The best shape of cluster for the spinless t–V model on the face-centred cubic lattice at n = 2/3

Spinless fermions move on an infinite three-dimensional lattice. The bond vectors, in the lattice basis, are (1,0,0), (0,1,0), (0,0,1), (1,0,−1), (1,−1,0), (0,1,−1). Each site has twelve bonds.

  H = Σ_bonds [−t T_ij + V n_i n_j],

with T_ij = c†_i c_j + h.c. and n_i = c†_i c_i. Here t = 1 and V = 4. There are n = 2/3 fermions per site, and e is the ground-state energy per site.

Which of these clusters of nine sites gives the highest lower bound on e? Sites are named by position, so 100 is the site at (1,0,0).
  (a) 021 022 030 032 111 112 121 211 301
  (b) 011 012 020 101 102 111 120 121 210
  (c) 011 012 013 021 022 101 111 120 210
  (d) 011 012 013 021 111 112 121 201 210
  (e) 010 011 012 020 021 100 101 111 200
  (f) 011 012 101 102 111 120 121 210 211
  (g) 001 002 010 011 012 100 101 110 111
  (h) 010 011 012 020 021 101 110 111 120
  (i) 000 001 002 010 011 020 100 101 110

Bounds are rounded outwards (lower ones down, upper ones up). Gaps come from the printed numbers.

Averaging a ground state over the lattice's symmetries keeps its energy and gives equivalent terms equal means. So if a cluster operator h has the same total coefficient, for each type of term, as one cell of H − μ Σ n_i, then e − (2/3)μ = ⟨h⟩, which is at least the lowest level λ of h over all sectors of particle number. Each bound has its own best μ, and a cluster's means refer to a mixture of the lowest states of h with the right density. A cell has six bonds, so with the sites numbered as listed, equal weights are:
cluster | bonds | shape | weight of a bond | of a site
(a) | 12 13 15 17 24 26 27 56 57 58 67 68 78 89 | seven triangles, three dangling sites | 3/7 | 1/9
(b) | 12 13 14 16 25 26 37 45 46 56 67 68 69 78 79 | six triangles, two 4-rings | 2/5 | 1/9
(c) | 12 14 16 17 23 24 25 27 35 45 47 48 67 78 79 89 | nine triangles | 3/8 | 1/9
(d) | 12 14 15 23 24 25 26 36 45 47 56 57 58 59 67 89 | nine triangles | 3/8 | 1/9
(e) | 12 14 16 23 24 25 27 28 35 38 45 58 67 69 78 79 | eight triangles, 4-ring | 3/8 | 1/9
(f) | 12 13 15 24 25 34 35 45 56 57 58 59 67 68 79 89 | eight triangles | 3/8 | 1/9
(g) | 12 13 14 16 17 24 25 27 34 36 38 45 47 48 49 59 67 68 78 79 89 | 16 triangles | 2/7 | 1/9
(h) | 12 14 17 23 24 25 26 27 28 35 38 45 47 49 58 59 67 68 78 79 89 | 17 triangles | 2/7 | 1/9
(i) | 12 14 17 23 24 25 27 28 35 38 45 46 47 49 56 58 59 69 78 79 89 | 17 triangles | 2/7 | 1/9

Upper bounds come from trial states. Uncorrelated sites, filled at random, have energy 32/3. A Hartree–Fock state in a tripled cell (densities that differ by up to 0.89 on equivalent sites) gives e ≤ 9.0386. Separate rods holding 11/18 of the bonds, in matrix-product states of bond dimension 20, give e ≤ 9.3410. A gap is the distance from a lower bound to 9.0386, relative to the energy 32/3 − 9.0386 ≈ 1.6281 gained over the uncorrelated sites.

Each bound is at its best μ. N lists the particle numbers in one optimal mixture, with uncertified probabilities.
cluster | equal weights | optimized weights | gap | N | seconds
(a) | 3.7273 | 8.0000 | 64% | 3 (0.025), 4 (0.054), 5 (0.024), 6 (0.691), 7 (0.205), others (0.001) | 1
(b) | 2.6428 | 7.4264 | 99% | 4 (0.12), 5 (0.22), 6 (0.32), 7 (0.21), 8 (0.13) | 0.4
(c) | 3.8085 | 8.0097 | 63% | 5 (0.096), 6 (0.807), 7 (0.097) | 0.9
(d) | 3.6046 | 8.0140 | 63% | 5 (0.263), 6 (0.474), 7 (0.263) | 0.8
(e) | 5.0503 | 8.0002 | 64% | 5 (0.106), 6 (0.786), 7 (0.107), others (0.001) | 1
(f) | 4.3372 | 7.4901 | 95% | 4 (0.006), 5 (0.659), 8 (0.335) | 0.1
(g) | 6.0259 | 8.2315 | 50% | 5 (0.157), 6 (0.686), 7 (0.157) | 0.4
(h) | 5.0252 | 8.2913 | 46% | 5 (0.21), 6 (0.58), 7 (0.21) | 0.4
(i) | 5.9735 | 8.2538 | 48% | 5 (0.185), 6 (0.629), 7 (0.186) | 0.3

Cluster (h) is best after optimization, while with equal weights (g) is best. Reweighting helps (b) most, by 4.7836.

The weights of (b), at μ = 35.85, round to
  h = −0.71(T_12 + T_14)/2 − 0.16 T_13 − 0.52 T_16 − 0.73(T_25 + T_45)/2 − 1.13(T_26 + T_46)/2 − 0.06 T_37 − 0.62 T_56 − 0.62 T_67 − 1.19(T_68 + T_69)/2 − 0.26(T_78 + T_79)/2 + 3.77(n_1 n_2 + n_1 n_4)/2 − 0.04 n_1 n_3 + 4.41 n_1 n_6 + 2.41(n_2 n_5 + n_4 n_5)/2 + 6.87(n_2 n_6 + n_4 n_6)/2 − 0.01 n_3 n_7 + 2.67 n_5 n_6 + 1.35 n_6 n_7 + 1.66(n_6 n_8 + n_6 n_9)/2 + 0.91(n_7 n_8 + n_7 n_9)/2 − 6.04 n_1 − 9.5(n_2 + n_4)/2 + 0.02 n_3 − 3.64 n_5 − 12.93 n_6 − 1.69 n_7 − 2.07(n_8 + n_9)/2.
With 0, 1, 2, … fermions the lowest levels are about 0.00, −13.19, −15.22, −16.16, −16.463, −16.472, −16.472, −16.487, −16.485, −11.85. The proved minimum gives e ≥ −16.4868 + 35.85 × 2/3 = 7.4132. A separate certificate, not shown, has less rounded coefficients, and its own minimum over all particle numbers gives 7.4264.

The weights of (i), at μ = 36.74, round to
  h = −1.45(T_12 + T_14 + T_23 + T_35 + T_46 + T_56)/6 − 0.56(T_17 + T_38 + T_69)/3 − 1.55(T_24 + T_25 + T_45)/3 − 1.97(T_27 + T_28 + T_47 + T_49 + T_58 + T_59)/6 − 0.47(T_78 + T_79 + T_89)/3 + 6.61(n_1 n_2 + n_1 n_4 + n_2 n_3 + n_3 n_5 + n_4 n_6 + n_5 n_6)/6 + 2.78(n_1 n_7 + n_3 n_8 + n_6 n_9)/3 + 4.89(n_2 n_4 + n_2 n_5 + n_4 n_5)/3 + 9.06(n_2 n_7 + n_2 n_8 + n_4 n_7 + n_4 n_9 + n_5 n_8 + n_5 n_9)/6 + 0.66(n_7 n_8 + n_7 n_9 + n_8 n_9)/3 − 7.04(n_1 + n_3 + n_6)/3 − 19.69(n_2 + n_4 + n_5)/3 − 10.01(n_7 + n_8 + n_9)/3.
The levels are about 0.00, −7.75, −12.32, −15.30, −15.90, −16.240, −16.241, −16.238, −15.28, −12.74. The proved minimum gives e ≥ −16.2411 + 36.74 × 2/3 ≥ 8.2522. A separate certificate with less rounded coefficients gives 8.2538.

For (h), at μ = 36.83, h is the sum over rows of the coefficient times the average of the operators.
operators | equal share | mean at equal shares (uncertified) | optimized coefficient, rounded
T_ij, total −6:
  T_12, T_23 | 2/21 | 0.11 | −0.48
  T_14, T_35 | 2/21 | −0.05 | −0.31
  T_17, T_38 | 2/21 | 0.06 | −0.4
  T_24, T_25 | 2/21 | 0.28 | −0.85
  T_26 | 1/21 | 0.11 | −0.32
  T_27, T_28 | 2/21 | 0.16 | −1.1
  T_45 | 1/21 | −0.01 | −0.24
  T_47, T_58 | 2/21 | 0.75 | −0.62
  T_49, T_59 | 2/21 | −0.05 | −0.3
  T_67, T_68 | 2/21 | 0.12 | −0.52
  T_78 | 1/21 | −0.02 | −0.46
  T_79, T_89 | 2/21 | 0.14 | −0.4
n_i n_j, total 24:
  n_1 n_2, n_2 n_3 | 2/21 | 0.07 | 2.25
  n_1 n_4, n_3 n_5 | 2/21 | 0.74 | 2.26
  n_1 n_7, n_3 n_8 | 2/21 | 0.24 | 2.02
  n_2 n_4, n_2 n_5 | 2/21 | 0.03 | 3.02
  n_2 n_6 | 1/21 | 0.07 | 1.12
  n_2 n_7, n_2 n_8 | 2/21 | 0.01 | 4.91
  n_4 n_5 | 1/21 | 0.50 | 0.42
  n_4 n_7, n_5 n_8 | 2/21 | 0.01 | 2.69
  n_4 n_9, n_5 n_9 | 2/21 | 0.73 | 0.66
  n_6 n_7, n_6 n_8 | 2/21 | 0.24 | 2.48
  n_7 n_8 | 1/21 | 0.02 | 1.33
  n_7 n_9, n_8 n_9 | 2/21 | 0.23 | 0.84
n_i, total −36.83:
  n_1, n_3 | 2/9 | 0.99 | −4.88
  n_2 | 1/9 | 0.07 | −8.72
  n_4, n_5 | 2/9 | 0.74 | −7.28
  n_6 | 1/9 | 0.99 | −2.74
  n_7, n_8 | 2/9 | 0.24 | −12.04
  n_9 | 1/9 | 0.99 | −1.17
The levels are about 0.00, −9.10, −13.00, −15.20, −16.11, −16.268, −16.266, −16.261, −15.90, −12.83. The proved minimum gives e ≥ −16.2682 + 36.83 × 2/3 ≥ 8.2851. A separate certificate with less rounded coefficients gives 8.2913. Equal weights let ⟨n_9⟩ exceed ⟨n_2⟩ by 0.92, and the optimum brings both to about 0.67.

The gap 0.7473 of (h) splits among the terms of H by the difference of their uncertified means:
term | coefficient per site | mean in the bound | in the best trial state | part of the gap
T_ij | −6 | 0.19859 | 0.08265 | 0.6956
n_i n_j | 24 | 0.39512 | 0.39727 | 0.0516
These approximate parts add up to 0.7472.

Two shapes can share H, each adding its own λ. Pairing (h) with (a), (b), (c), (d), (e), (f), (g) or (i) gains nothing at this precision.

Result: 8.2913 ≤ e ≤ 9.0386, a gap of 46%. The lower bound comes from the separate certificate for cluster (h).

With V tripled, the optimized bounds become (a) 26.6666, (b) 23.7642, (c) 26.6812, (d) 26.6907, (e) 26.6669, (f) 23.7872, (g) 26.9876, (h) 27.0805 and (i) 27.0481, so the lead is unchanged.